Gap at charge neutrality of a Dirac cone in a rectangular superlattice with plane group pg

In the infinite plane, H = σ·p + U + mσz with p = −i∇ and

U = 0.5 C₁ − 0.2 C₃
m = 0.3 + 0.5 C₂
C₁ = cos x
C₂ = sin x cos y
C₃ = sin 2x sin y

The coordinates are the phases of the reciprocal basis vectors b₁ and b₂, the second anticlockwise of the first, and energies are in units of ħ|b₁| times the cone's velocity. Reciprocal vectors G = (h, j) have integer entries, and |G|² = h² + 2j². Number the bands in order as …, −1, 1, …, continuing from the bare cones. Bound Δ = min E₁(k) − max E₋₁(k). Γ is the point k = 0.

Bounds, including those on ‖W‖ and |k| below, are rounded outwards (lower ones down, upper ones up). Percentages and bounds on Δ come from the printed numbers.

Subdivision bounds the two entries of W = U + mσz: −0.47 ≤ 0.3 + 0.5 C₁ + 0.5 C₂ − 0.2 C₃ ≤ 1.07 and −1.07 ≤ −0.3 + 0.5 C₁ − 0.5 C₂ − 0.2 C₃ ≤ 0.47. So ‖W‖ ≤ 1.07.

H has no lowest level, so a truncated matrix A gives no bound by itself. In the window |E| < 0.73, and for |k| ≤ 0.867, an omitted wave keeps a margin d = |G| − 0.867 − 1.07 − 0.73. If every d is positive, the omitted block of H − E has an inverse between ±1/d, even while W is being switched on. So by the Schur complement, with N states kept, bands −1 and 1 lie between levels N/2 and N/2 + 1 of A − R and the same levels of A + R, where R = Σ W|p⟩⟨p|W/d over the omitted states. A bound counts only if it falls inside the window. Where a coarse search puts the edges:

states | least d | E₋₁ at (0, 0), in A | certified | E₁ at (0, 0), in A | certified
22 | (√6 − 0.867) − 1.8 ≈ −0.22 | −0.2231 | no bound | 0.2231 | no bound
46 | (√11 − 0.867) − 1.8 ≈ 0.65 | −0.2227 | [−0.2250, −0.2202] | 0.2227 | [0.2202, 0.2250]
94 | (√22 − 0.867) − 1.8 ≈ 2.02 | −0.22242 | [−0.22243, −0.22241] | 0.22242 | [0.22241, 0.22243]

In A, E₋₁ is too low with 22 or 46 states, and E₁ is too high with 22 or 46 states. The lattice's symmetries, with the spin turned to match and time reversed for each reflection, leave 1/2 of the zone, a quadrilateral with corners X = (1/2, 0), X′ = (−1/2, 0), S = (1/2, 1/2) and S′ = (−1/2, 1/2).

k | bare cones | E₋₁ | E₁
(0, 0) | 0, 0 | [−0.223, −0.222] | [0.222, 0.223]
X | −0.50, 0.50 | [−0.439, −0.438] | [0.438, 0.439]
(0, 1/2) | −0.71, 0.71 | [−0.595, −0.594] | [0.594, 0.595]
S | −0.87, 0.87 | [−0.632, −0.631] | [0.631, 0.632]

A is affine in k. On a triangle, the top Ritz value of A + R in the centre's states up to band −1 is convex, and so greatest at a corner. Six triangles give E₋₁ ≤ −0.182, as the four worst cells each keep the better bound that the same test gave on a larger cell, from which they were cut:

corners | top Ritz value there | bound kept from a larger cell
(0, 0), X′, (−1/4, 1/8) | −0.150, −0.417, −0.328 | −0.182 on X, X′, (0, 1/4)
(0, 0), (−1/4, 1/8), (0, 1/4) | −0.178, −0.309, −0.312 | −0.182 on X, X′, (0, 1/4)
(0, 1/4), X′, S′ | −0.265, −0.339, −0.548 | –
(1/4, 1/8), (0, 0), (0, 1/4) | −0.308, −0.178, −0.312 | −0.182 on X, X′, (0, 1/4)
X, (0, 0), (1/4, 1/8) | −0.416, −0.150, −0.327 | −0.182 on X, X′, (0, 1/4)
X, S, S′ | −0.202, −0.554, −0.365 | –

For E₁, add to A − R a large multiple of the projector on the centre's states up to band −1. By its rank, the least eigenvalue is still at most the level that bounds E₁. That is concave, and so least at a corner. Six triangles give E₁ ≥ 0.180, as the four worst cells each keep the better bound that the same test gave on a larger cell, from which they were cut:

corners | least eigenvalue there | bound kept from a larger cell
(0, 0), X′, (−1/4, 1/8) | 0.150, 0.416, 0.327 | 0.180 on X, X′, (0, 1/4)
(0, 0), (−1/4, 1/8), (0, 1/4) | 0.178, 0.307, 0.312 | 0.180 on X, X′, (0, 1/4)
(0, 1/4), X′, S′ | 0.264, 0.338, 0.548 | –
(1/4, 1/8), (0, 0), (0, 1/4) | 0.309, 0.178, 0.312 | 0.180 on X, X′, (0, 1/4)
X, (0, 0), (1/4, 1/8) | 0.417, 0.150, 0.328 | 0.180 on X, X′, (0, 1/4)
X, S, S′ | 0.201, 0.553, 0.359 | –

Conversely, E₋₁ ≥ −0.222424 at Γ and E₁ ≤ 0.222424 there too, so Δ ≤ 0.444848. The slack is the distance to that, as a share of its size. Now bisect the worst cell repeatedly, each half keeping its parent's bound if that is better.

triangles | max E₋₁ ≤ | min E₁ ≥ | Δ ≥ | slack | time
6 + 6 | −0.182 | 0.180 | 0.362 | 19% | 0.2 s
24 + 24 | −0.214 | 0.214 | 0.428 | 3.8% | 0.8 s
100 + 100 | −0.222413 | 0.222413 | 0.444826 | 0.0049% | 3.3 s

So 0.444826 ≤ Δ ≤ 0.444848. Discarding the cells whose bounds rule them out puts the maximum within 0.0096 of Γ and the minimum within 0.0096 of Γ, up to symmetry.